Barta and Temple with polynomials for a linear potential in a ball

(a) A particle in the unit ball, with ψ = 0 on the boundary, has H = −∇² + V with V = −2r (ħ²/2m = 1). E₀ is its lowest energy with angular momentum ℓ = 2. Enclose E₀.
(b) As in (a), with V = −8r.
(c) As in (a), with V = −12r.

Bounds are rounded outwards (lower ones down, upper ones up), the second level without V is rounded down, and energy variances are rounded up. Gaps and percentages come from the rounded numbers as printed.

(a) Writing ψ = r²Yf(r), with Y a spherical harmonic, makes f a radial function in 7 dimensions, with ∇²f = f″ + 6f′/r and weight r⁶.

If f > 0 inside, Barta's inequality gives E₀ ≥ inf U, where U = Hf/f.

For f = (1 − r)(1 − 3r/4) = 1 − 7r/4 + 3r²/4, Hf = 21/(2r) − 21/2 − 2r + 7r²/2 − 3r³/2, and
  r(4 − 3r)(U − 241/8) = 42 − 241r/2 + 659r²/8 + 6r³ = (r − 2/3)²(467/8 + 6r) + 32(r − 17/24)² ≥ 0
so E₀ ≥ 241/8 = 30.125.

Without V the second level of this sector is j² > 82, with j the second zero of the Bessel function of order 5/2. As
  V + 2 = 2 − 2r = 2(1 − r) ≥ 0
H's second level is E₁ ≥ 82 − 2 = 80 = ρ. If E₁ ≥ ρ, then (H − E₀)(H − ρ) ≥ 0, so a state of mean energy η < ρ and variance σ² gives Temple's bounds η − σ²/(ρ − η) ≤ E₀ ≤ η.

For f = 1 − r − 2r²/3 + 2r³/3, (H − 32)f = 6/r − 68/3 + 14r + 70r²/3 − 20r³ − 4r⁴/3. Averaging over the normalized measure, ⟨rⁿ⟩ = 7/(n + 7). Then
  ‖f‖² = ⟨1 − 2r − r²/3 + 8r³/3 − 8r⁴/9 − 8r⁵/9 + 4r⁶/9⟩ = 1 − 7/4 − 7/27 + 28/15 − 56/99 − 14/27 + 28/117 = 323/25740
  (f, (H − 32)f) = ⟨6/r − 86/3 + 98r/3 + 256r²/9 − 610r³/9 + 112r⁴/9 + 272r⁵/9 − 112r⁶/9 − 8r⁷/9⟩ = 7 − 86/3 + 343/12 + 1792/81 − 427/9 + 784/99 + 476/27 − 784/117 − 4/9 = −37/46332
  ‖(H − 32)f‖² = ⟨36/r² − 272/r + 6136/9 − 1064r/3 − 9916r²/9 + 1544r³ + 404r⁴/9 − 2912r⁵/3 + 3040r⁶/9 + 160r⁷/3 + 16r⁸/9⟩ = 252/5 − 952/3 + 6136/9 − 931/3 − 69412/81 + 5404/5 + 2828/99 − 5096/9 + 21280/117 + 80/3 + 112/135 = 5381/57915
so η = 32 + (−37/46332)/(323/25740) = 92839/2907 and σ² = (5381/57915)/(323/25740) − (185/2907)² < 7.41. Thus E₀ ≥ 92839/2907 − 7.41/(80 − 92839/2907) > 31.782.

So 31.782 ≤ E₀ ≤ 31.937, a gap of 0.47% of the kinetic energy (33.2). Numerically (uncertified) E₀ ≈ 31.9208. On the same scale the lower bounds 30.125 and 31.782 miss it by 5.4% and 0.42%, and the upper by 0.049%.

(b) For f = (1 − r)(1 − 3r/4) = 1 − 7r/4 + 3r²/4, Hf = 21/(2r) − 21/2 − 8r + 14r² − 6r³, and
  r(4 − 3r)(U − 155/6) = 42 − 310r/3 + 91r²/2 + 24r³ = (r − 2/3)²(27/2 + 24r) + 64(r − 3/4)² ≥ 0
so E₀ ≥ 155/6 > 25.833.

As
  V + 8 = 8 − 8r = 8(1 − r) ≥ 0
H's second level is E₁ ≥ 82 − 8 = 74 = ρ.

For f = 1 − 4r/3 + r³/3, (H − 28)f = 8/r − 28 + 64r/3 + 32r²/3 − 28r³/3 − 8r⁴/3. Averaging over the normalized measure, ⟨rⁿ⟩ = 7/(n + 7). Then
  ‖f‖² = ⟨1 − 8r/3 + 16r²/9 + 2r³/3 − 8r⁴/9 + r⁶/9⟩ = 1 − 7/3 + 112/81 + 7/15 − 56/99 + 7/117 = 592/57915
  (f, (H − 28)f) = ⟨8/r − 116/3 + 176r/3 − 136r²/9 − 296r³/9 + 152r⁴/9 + 64r⁵/9 − 28r⁶/9 − 8r⁷/9⟩ = 28/3 − 116/3 + 154/3 − 952/81 − 1036/45 + 1064/99 + 112/27 − 196/117 − 4/9 = 38/57915
  ‖(H − 28)f‖² = ⟨64/r² − 448/r + 3376/3 − 1024r − 2624r²/9 + 8416r³/9 − 1216r⁴/9 − 2816r⁵/9 + 272r⁶/9 + 448r⁷/9 + 64r⁸/9⟩ = 448/5 − 1568/3 + 3376/3 − 896 − 18368/81 + 29456/45 − 8512/99 − 4928/27 + 1904/117 + 224/9 + 448/135 = 3568/57915
so η = 28 + (38/57915)/(592/57915) = 8307/296 and σ² = (3568/57915)/(592/57915) − (19/296)² < 6.03. Thus E₀ ≥ 8307/296 − 6.03/(74 − 8307/296) > 27.932.

So 27.932 ≤ E₀ ≤ 28.065, a gap of 0.40% of the kinetic energy (33.2). Numerically (uncertified) E₀ ≈ 28.0126. On the same scale the lower bounds 25.833 and 27.932 miss it by 6.6% and 0.24%, and the upper by 0.16%.

(c) For f = (1 − r)(1 − 3r/4) = 1 − 7r/4 + 3r²/4, Hf = 21/(2r) − 21/2 − 12r + 21r² − 9r³, and
  r(4 − 3r)(U − 206/9) = 42 − 824r/9 + 62r²/3 + 36r³ = (r − 3/4)²(224/3 + 36r) + 7r/36 ≥ 0
so E₀ ≥ 206/9 > 22.888.

For f = (1 − r)(1 + r/2 − r²) = 1 − r/2 − 3r²/2 + r³, Hf = 3/r + 21 − 36r + 6r² + 18r³ − 12r⁴, and
  r(2 + r − 2r²)(U − 47/2) = 6 + r − 95r²/2 + 35r³ + 24r⁴ = (r − 7/12)²(211/12 + 63r + 24r²) + 29/1728 + 11r/144 + r²/4 ≥ 0
so E₀ ≥ 47/2 = 23.5.

As
  V + 12 = 12 − 12r = 12(1 − r) ≥ 0
H's second level is E₁ ≥ 82 − 12 = 70 = ρ.

For f = 1 − r/2 − 3r²/2 + r³, (H − 25)f = 3/r − 4 − 47r/2 + 87r²/2 − 7r³ − 12r⁴. Averaging over the normalized measure, ⟨rⁿ⟩ = 7/(n + 7). Then
  ‖f‖² = ⟨1 − r − 11r²/4 + 7r³/2 + 5r⁴/4 − 3r⁵ + r⁶⟩ = 1 − 7/8 − 77/36 + 49/20 + 35/44 − 7/4 + 7/13 = 1031/51480
  (f, (H − 25)f) = ⟨3/r − 11/2 − 26r + 257r²/4 + 5r³/2 − 389r⁴/4 + 60r⁵ + 11r⁶ − 12r⁷⟩ = 7/2 − 11/2 − 91/4 + 1799/36 + 7/4 − 2723/44 + 35 + 77/13 − 6 = 23/2574
  ‖(H − 25)f‖² = ⟨9/r² − 24/r − 125 + 449r + 649r²/4 − 4121r³/2 + 9269r⁴/4 − 45r⁵ − 995r⁶ + 168r⁷ + 144r⁸⟩ = 63/5 − 28 − 125 + 3143/8 + 4543/36 − 28847/20 + 64883/44 − 105/4 − 6965/13 + 84 + 336/5 = 5861/51480
so η = 25 + (23/2574)/(1031/51480) = 26235/1031 and σ² = (5861/51480)/(1031/51480) − (460/1031)² < 5.49. Thus E₀ ≥ 26235/1031 − 5.49/(70 − 26235/1031) > 25.322.

So 25.322 ≤ E₀ ≤ 25.447, a gap of 0.38% of the kinetic energy (33.3). Numerically (uncertified) E₀ ≈ 25.3920. On the same scale the lower bounds 22.888, 23.500 and 25.322 miss it by 7.5%, 5.7% and 0.21%, and the upper by 0.17%.